OH⁸⁺ at a bond length of 0.8: finding a lower bound with a short, complete proof

An electron moves around two fixed nuclei on the z axis: A, of charge 8, at z = −0.4, and B, of charge 1, at z = 0.4. Its distances are a from A and b from B. E is the ground-state energy. In atomic units, without the constant Coulomb energy between A and B,
  H = −∇²/2 + V, with V = −8/a − 1/b.
A large variational calculation gives a computed E, which guides the searches but is not used in the proofs. The task is to prove a lower bound without a basis set, and to find an upper bound.

The configurations are |a − b| ≤ 0.8 ≤ a + b. Let c = (a² + b² − 0.64)/(2ab), the cosine of the angle between the directions to A and B. The lowest state is unique and has no nodes, so it is a function of a and b. With Δ = ∇²,
  |∇a|² = 1, |∇b|² = 1, ∇a·∇b = c, Δa = 2/a, Δb = 2/b.

The local energy of φ = exp(−S) is
  W = Hφ/φ = V + ΔS/2 − |∇S|²/2.
For any state ψ of this form, integration by parts gives ⟨ψ|H − W|ψ⟩ = ∫|∇ψ − ψ∇φ/φ|²/2 ≥ 0, so E ≥ inf W (Barta's inequality). Here S must be finite inside the region. It may have cusps, but no kink across a surface, which would add a delta function to W. To be checked by hand, the proof must be short, so allow at most 30 terms in the numerator of W minus a constant, as one fraction in a and b. Limits are for ε → 0⁺. Proved bounds are rounded outwards, the window comes from the printed bounds, and its percentage is rounded up.

A beam search adds simple terms to S one at a time, within that limit, with constants sized from the variational calculation. At each step it keeps up to three forms of S, judged by their gap to the computed E and the length of the numerator, and in all it tries about 70. The steps below retrace the start of the winning form, and show in hindsight that all but the last fall short of the final bound. Each new term is compared with others that are picked afterwards, from those that do clearly worse, or from the best few of those that are too long for the search.

Start with S = αa + βb, for which
  W = (α − 8)/a + (β − 1)/b − α²/2 − β²/2 − αβc.
A search over simple configurations finds a few that bound inf W from above.
  At a = ε, b = 0.8 + ε (at A), εW tends to C₁ = α − 8, which must not be negative.
  At a = 0.9, b = 0.1 (on the axis, on the side of B), W is W₁ = −α²/2 − αβ − β²/2 + 10α/9 + 10β − 170/9.
So inf W ≤ W₁ + 80C₁/9 = −α²/2 − αβ − β²/2 + 10α + 10β − 90 = −40 − (α + β − 10)²/2. Whatever the coefficients, that is at most −40.

Some candidates for a term γf, with all the coefficients optimized (computed):
  f | terms in the numerator | best γ | inf W
  b/(0.3 + a) | 21 | −0.41 | −38.7
  (a − b)² | 15 | −0.30 | −33.8
  (a − b)⁶ | 56 | −0.26 | −34.9
  1/(a² + b²) | 46 | no gain (meaning under about 1% of what is left to gain)
Another candidate within the limit, ln(1 + (a − b)²), does better at this step. But the winning form has f = (a − b)², for which Δf = 12 − 4a/b − 4b/a − 4c, so that S = αa + βb + γ(a − b)².
The winning form has one more term, (a − b)³, which raises inf W to about −33.35 (computed). But no short proof is found beyond this step, so stop here.
This step's optimum has α ≈ 7.58, β ≈ 0.520 and γ ≈ −0.304, and gives inf W ≈ −33.75. To leave room to round the coefficients, aim for E ≥ −33.8. No short proof of that is found, nor of E ≥ −34, so settle for E ≥ −34.2.

Round the coefficients to fractions one at a time, optimizing the rest again. Repeat with larger denominators, and keep the shortest proof found. With S = 23a/3 + b/2 − (a − b)²/3,
  ∂S/∂a = 23/3 − 2(a − b)/3
  ∂S/∂b = 1/2 + 2(a − b)/3
  ΔS = 46/(3a) + 1/b − 4 + 4a/(3b) + 4b/(3a) + 4c/3
Multiply W + 34.2 by D = 1800ab, which is positive, one part at a time:
  D(V + 34.2) = −1800a − 14400b + 61560ab
  DΔS/2 = −384 + 900a + 13800b + 1800a² − 3600ab + 1800b²
  D|∇S|²/2 = 100ab(23 − 2a + 2b)² + 2(23 − 2a + 2b)(3 + 4a − 4b)(−16 + 25a² + 25b²) + 25ab(3 + 4a − 4b)²
    = −2208 − 2752a + 2752b + 3706a² + 52613ab + 3706b² + 4300a³ − 12900a²b + 12900ab² − 4300b³ − 400a⁴ + 1600a³b − 2400a²b² + 1600ab³ − 400b⁴
  N = D(W + 34.2) = 1824 + 1852a − 3352b − 1906a² + 5347ab − 1906b² − 4300a³ + 12900a²b − 12900ab² + 4300b³ + 400a⁴ − 1600a³b + 2400a²b² − 1600ab³ + 400b⁴
Put a = 4/5 − 4v/5 + w and b = 4v/5 + w, with 0 ≤ v ≤ 1 and w ≥ 0. Then
  25N = 1200 + 339936v − 6800w − 708720v² + 38375w² + 309248v³ + 65536v⁴
    Its terms come closest to cancelling near v = 0.9, w = 0.089, so try simple squares, including some that are small there, and choose among them by linear programming:
    = 600v(10 + v)(7 − 8v)² + 425(1 − 8w)² + (1 − v)²(403 + 46742v + 26961v²) + 372(1 − v³) + 11175w² + 175v⁴
In the final forms, every term is a product of squares and of factors that are nonnegative in the allowed ranges, so W ≥ −34.2 everywhere, and E ≥ −34.2.

For an upper bound, try ψ = P exp(−S), with S = α(a + b) and P a polynomial. With the parameters optimized (computed), a constant polynomial gives −15.726. Add up to three more terms, one at a time, for as long as each closes at least 5% of the gap to the computed E and leaves the working short.
For the first of them, 13 candidates are tried. The best, and a few of those that do clearly worse, would give:
  b⁴: −31.645
  a⁴: −16.278
  a²: −18.699
  b: −23.479
  a: −22.100
Keep b⁴.
The other 12 are tried for the next term, and are listed in the same way:
  b²: −32.154
  b³: −32.390
  b: −31.918
  a⁴: −31.676
Keep b³.
The other 11 are tried for the next term, and are listed in the same way:
  (a − b)²: −32.481
  b: −32.636
  ab: −32.393
  b²: −32.769
  a⁴: −32.477
Keep b².

Take S = 22(a + b)/3 and P = 1 − 263b⁴ + 242b³ − 68b². By the variational principle E ≤ ⟨WP² + |∇P|²/2⟩/⟨P²⟩, where ⟨X⟩ is the mean of X with weight exp(−2S). Here
  W = V + ΔS/2 − |∇S|²/2 = −2/(3a) + 19/(3b) − 484(1 + c)/9
  P² = 1 − 136b² + 484b³ + 4098b⁴ − 32912b⁵ + 94332b⁶ − 127292b⁷ + 69169b⁸
  |∇P|²/2 = 2b²(68 − 363b + 526b²)²
Put a = 0.4(λ + μ) and b = 0.4(λ − μ). The volume element is proportional to λ² − μ², with μ from −1 to 1 and λ from 1 to ∞. Every integrand is then a polynomial times exp(−kλ), and the integrals Aₙ of λⁿ exp(−kλ) obey Aₙ = A₀ + nAₙ₋₁/k.
With the exact means, ⟨P²⟩ ≈ 81.6143 and ⟨WP² + |∇P|²/2⟩ ≈ −2671.86, which proves E ≤ −32.737.

Together, −34.2 ≤ E ≤ −32.737, a window of 1.463. The continuum starts at 0, so the state is bound, and the window is at most 4.5% of its binding energy.